Choosing moments to bound the energy of a C₁₂H₁₂ hydrocarbon with one square in the Pariser–Parr–Pople model

The molecule is C₁₂H₁₂, with the SMILES C=CC=CC1=CC(=CC=C)C1=C. Its 12 carbons, numbered in that order, have one π orbital each, and the 12 bonds are 1–2–…–10, 11–12, 5–11 and 7–11. The Hamiltonian is H = −Σ tᵢⱼhᵢⱼ + U Σ nᵢ↑nᵢ↓ + Σ Vᵢⱼ(nᵢ − 1)(nⱼ − 1), where hᵢⱼ = Σσ (c†ᵢσ cⱼσ + h.c.) hops along a bond. The hopping tᵢⱼ is 2.2 eV on 2–3, 4–5, 5–11, 6–7, 7–11 and 8–9, and 2.6 eV on the other bonds, with U = 11.26 eV. The geometry is idealized as flat, with bonds of 1.4 Å, regular rings, radial bonds from the rings and 120° angles in the chains; 1–2–3–4, 2–3–4–5, 3–4–5–11, 11–7–8–9 and 7–8–9–10 are trans. The last sum has each pair of atoms once. At r Å apart, Vᵢⱼ is Ohno's form U/√(1 + (Ur/14.4)²) rounded to 0.01 eV, which at the shortest distances gives 7.59 eV at 1.40 Å, 6.11 eV at 1.98 Å and 5.25 eV at 2.425 Å.

E₀ is the lowest energy of this finite lattice model with 12 π electrons. Which of 11 families of constraints raise a lower bound on it most?

Bounds are rounded outwards (lower ones down, upper ones up), and in the table of candidates, shares between 1.5% and 2% are rounded down. Unless stated otherwise, gaps and percentages come from the printed numbers.

The Hückel levels are ±5.601, ±4.092, ±3.492, ±2.273, ±1.797 and ±0.945 eV, so 12 free electrons close a shell below a gap of 1.890 eV, at a total of −36.40 eV. With the interaction, the best determinant found, which breaks spin symmetry with |n↑ − n↓| up to 0.27, gives E₀ ≤ −24.127 eV, and a Lanczos vector of spin 0 over 853,776 determinants gives E₀ ≤ −26.082 eV. Their difference, 1.955 eV, serves as the correlation energy.

A ground state makes the matrix ⟨A†B⟩ positive semidefinite for A, B in any list of operators, and has ⟨A†(Σnᵢ − 12)⟩ = 0, so the least ⟨H⟩ under these conditions is a lower bound. The first list has 1, cᵢσ, nᵢ, nᵢ↑nᵢ↓, cᵢ↑cᵢ↓, the spins Sᵢ and their adjoints. Averaging over spin rotations and particle–hole conjugation leaves 312 unknown moments, and the bound is −36.400 eV, which up to rounding is no better than dropping the interaction. No state has the optimal moments found. They make atom 11 empty, single and double with probabilities p₀ = 0.000, p₁ = 1.000 and p₂ = 0.000, for which Cauchy–Schwarz limits √(⟨h₅,₁₁⟩² + ⟨h₇,₁₁⟩² + ⟨h₁₁,₁₂⟩²) to √(8p₁)(√p₀ + √p₂) = 0.00, yet they have √(0.612² + 0.599² + 1.803²) = 2.00.

At atom 5 the equations of motion are
  [c₅↑, H] = −2.2c₄↑ − 2.6c₆↑ − 2.2c₁₁↑ + 11.26n₅↓c₅↑ + φc₅↑,
  [n₅↓c₅↑, H] = 11.26n₅↓c₅↑ + φn₅↓c₅↑ − 2.2(n₅↓c₄↑ − S⁻₅c₄↓ + c†₄↓c₅↑c₅↓) − 2.6(n₅↓c₆↑ − S⁻₅c₆↓ + c†₆↓c₅↑c₅↓) − 2.2(n₅↓c₁₁↑ − S⁻₅c₁₁↓ + c†₁₁↓c₅↑c₅↓),
where φ = 7.59(n₄ − 1) + 7.59(n₆ − 1) + 7.59(n₁₁ − 1) + 6.11(n₇ − 1) + … is the potential of the other atoms.
They suggest some of these 11 candidates, each taken together with adjoints, spin-rotated images and i ↔ j:
- Hubbard operators: nᵢ↓cᵢ↑ on the 12 atoms
- hops: Σσ c†ᵢσ cⱼσ on the 12 bonds
- singlet pairs: cᵢ↑cⱼ↓ − cᵢ↓cⱼ↑ on the 12 bonds
- spin-dressed electrons: Sᶻᵢcⱼ↑ + S⁻ᵢcⱼ↓ on the 12 bonds
- charge-dressed electrons: nᵢcⱼ↑ on the 12 bonds
- electron triples: cᵢ↑cᵢ↓cⱼ↑ on the 12 bonds
- assisted hops: Σσ (nᵢ,−σ − ½)c†ᵢσ cⱼσ on the 12 bonds
- distant pair dressings: c†ₖ↓cᵢ↑cᵢ↓ on the 13 pairs i, k two bonds apart
- distant hops: c†ᵢσ cₖσ′ on the 13 pairs i, k two bonds apart
- two-site density matrices: ρ ⪰ 0 on the 12 bonds
- three-site density matrices: ρ ⪰ 0 on the 15 connected triples

Each round tries every candidate left. The table gives the share of the remaining gap that it closes, and the best is kept. A row ends when its family is kept. We stop after six rounds. Figures for sets whose bounds aren't printed use unrounded values.

candidate | round 1 | round 2 | round 3 | round 4 | round 5 | round 6
Hubbard operators | 59% | 35% | 34% | 11% | 26%
hops | 50% | 50%
singlet pairs | 36% | 16% | 0.3% | 3% | 2% | 1%
spin-dressed electrons | 0% | 38% | 58%
charge-dressed electrons | 50% | 21% | 13% | 21%
electron triples | 0% | 11% | 1.9% | 5% | 1% | <0.1%
assisted hops | 36% | 6% | 10% | 9% | 10% | 7%
distant pair dressings | 0% | 6% | 1% | 5% | 9% | 8%
distant hops | 0% | 3% | 29% | 17% | 16% | 19%
two-site density matrices | 32% | 0% | 0% | 0% | 0% | 0%
three-site density matrices | 63%

round | added | moments | largest block | seconds for the kept set | E₀ ≥ | gap/correlation energy
1 | three-site density matrices | 860 | 13 | 1.7 | −29.903 | 195%
2 | hops | 1052 | 25 | 2.3 | −27.979 | 97%
3 | spin-dressed electrons | 1244 | 36 | 2.8 | −26.886 | 41%
4 | charge-dressed electrons | 1640 | 60 | 4.9 | −26.721 | 33%
5 | Hubbard operators | 1878 | 72 | 7.2 | −26.557 | 24%
6 | distant hops | 2309 | 72 | 12 | −26.467 | 20%

The spin-dressed electrons work together with the three-site density matrices: they raise the bound by under 0.001 eV in round 1, but by 1.433 eV in round 2. Once the three-site density matrices are in, the gain from Hubbard operators falls from 6.111 eV to 1.342 eV. Leaving one family out of the final set multiplies its gap by 1.88 (three-site density matrices), 3.6 (hops), 2.0 (spin-dressed electrons), 1.42 (charge-dressed electrons), 1.39 (Hubbard operators) and 1.23 (distant hops).

Here are some uncertified moments of the optima found, beside the trial state's.

moment | round 1 | round 2 | round 6 | trial state
⟨n₁↑n₁↓⟩ | 0.163 | 0.157 | 0.160 | 0.164
⟨n₂↑n₂↓⟩ | 0.188 | 0.182 | 0.182 | 0.182
⟨n₃↑n₃↓⟩ | 0.149 | 0.176 | 0.178 | 0.181
⟨n₄↑n₄↓⟩ | 0.160 | 0.169 | 0.183 | 0.182
⟨n₅↑n₅↓⟩ | 0.126 | 0.148 | 0.190 | 0.191
⟨n₆↑n₆↓⟩ | 0.099 | 0.121 | 0.170 | 0.175
⟨n₇↑n₇↓⟩ | 0.133 | 0.161 | 0.191 | 0.188
⟨h₁₂⟩ | 1.655 | 1.667 | 1.722 | 1.766
⟨h₂₃⟩ | 0.943 | 0.857 | 0.741 | 0.668
⟨h₃₄⟩ | 1.536 | 1.599 | 1.590 | 1.658
⟨h₄₅⟩ | 1.010 | 0.849 | 0.815 | 0.695
⟨h₅₆⟩ | 1.280 | 1.377 | 1.446 | 1.544
⟨h₅,₁₁⟩ | 0.781 | 0.790 | 0.570 | 0.530
⟨h₆₇⟩ | 0.883 | 0.828 | 0.739 | 0.639
⟨S₁·S₂⟩ | −0.382 | −0.404 | −0.428 | −0.443
⟨S₂·S₃⟩ | −0.142 | −0.145 | −0.101 | −0.074
⟨S₃·S₄⟩ | −0.404 | −0.402 | −0.373 | −0.390
⟨S₄·S₅⟩ | −0.151 | −0.159 | −0.119 | −0.078
⟨S₅·S₆⟩ | −0.464 | −0.449 | −0.321 | −0.344
⟨S₅·S₁₁⟩ | −0.105 | −0.149 | −0.047 | −0.048

With the multipliers checked in interval arithmetic, the families kept give −26.467 ≤ E₀ ≤ −26.082 eV.